Temple and Schur bounds for Cr₄ as a cubane

All 4 sites are Cr³⁺ (s = 3/2). H = Σ J Sᵢ·Sⱼ over 6 bonds (model values, cm⁻¹):
J = 16 on 1–3, 2–4
J = 8 on 1–2, 1–4, 3–4
J = 7 on 2–3
Bound E(S), the lowest energy of total spin S, and find the ground state's spin.

Bounds are rounded outwards (lower ones down, upper ones up), and the terms of Schur's sum are rounded up. Errors and differences come from the printed numbers.

With S(…) summing spins, H is H₀ = 16 S₁·S₃ + 16 S₂·S₄ + 8 S(1,3)·S(2,4) plus V = −S₂·S₃. If S(1,3) and S(2,4) have spins a and b, H₀ has Kambe's levels ε = 4 a(a+1) + 4 b(b+1) + 4 S(S+1) − 120. Also −S₂·S₃ ≥ −(3/2)×(3/2) = −2.25.

By Weyl, a sector's nth level is at least its nth ε − 2.25; ρ is this bound for n = 2. Its first Kambe state has ⟨H⟩ = η ≥ E, where each bond of V adds J × projection factors × the dot product of the groups it joins. V's squared elements w to other states follow from 6j symbols, and only nonzero ones are listed. Temple gives E ≥ η − Σw/(ρ − η) if η < ρ. The Schur complement gives E ≥ L if L < ρ and Σ w/(ε − 2.25 − L) ≤ η − L.

S = 0, 4 multiplets: (a, b) = (0, 0) at ε = −120, (1, 1) at −104, (2, 2) at −72, (3, 3) at −24.
  η = −120 + 0 = −120, and ρ = −106.25.
  To (1, 1) at −104: w = 75/16 = 4.6875
  Temple: E ≥ −120 − 4.6875/13.75 ≥ −120.341.
  Schur: L = −120.333 works, as 4.6875/14.083 ≤ 0.332849 ≤ 0.333.

S = 1, 9 multiplets: (a, b) = (0, 1) at ε = −104, (1, 0) at −104, (1, 1) at −96, (1, 2) at −80, …
  η = −104 + 0 = −104. The lowest ε is degenerate, so Weyl's E ≥ −106.25 stands.

Diagonalization certifies −120.28016 ≤ E(0) ≤ −120.28015. Errors from that upper end, relative to η − E ≈ −120 + 120.28015 = 0.28015, with Schur and Ritz keeping the lowest Kambe states exactly:
  Weyl: ≥ −122.25 (703%)
  Temple: ≥ −120.341 (22%)
  1 state: ≥ −120.333 (19%), ≤ −120 (100%)
  2 states: ≥ −120.28022 (0.025%), ≤ −120.27936 (0.28%)
  3 states: ≥ −120.28016 (<0.01%), ≤ −120.28015 (<0.01%)
With the true second level, about −103.2926, in place of ρ, Temple's formula would give −120 − 4.6875/16.7074 ≈ −120.28056, an error of 0.15%.

For other spins Weyl gives E(2) ≥ −82.25 from (1, 1), E(3) ≥ −42.25 from (1, 2), E(4) ≥ 5.75 from (2, 2), and no less for the rest. So S = 0 is lowest, by between −106.25 + 120.28015 = 14.03015 and −104 + 120.28016 = 16.28016 cm⁻¹.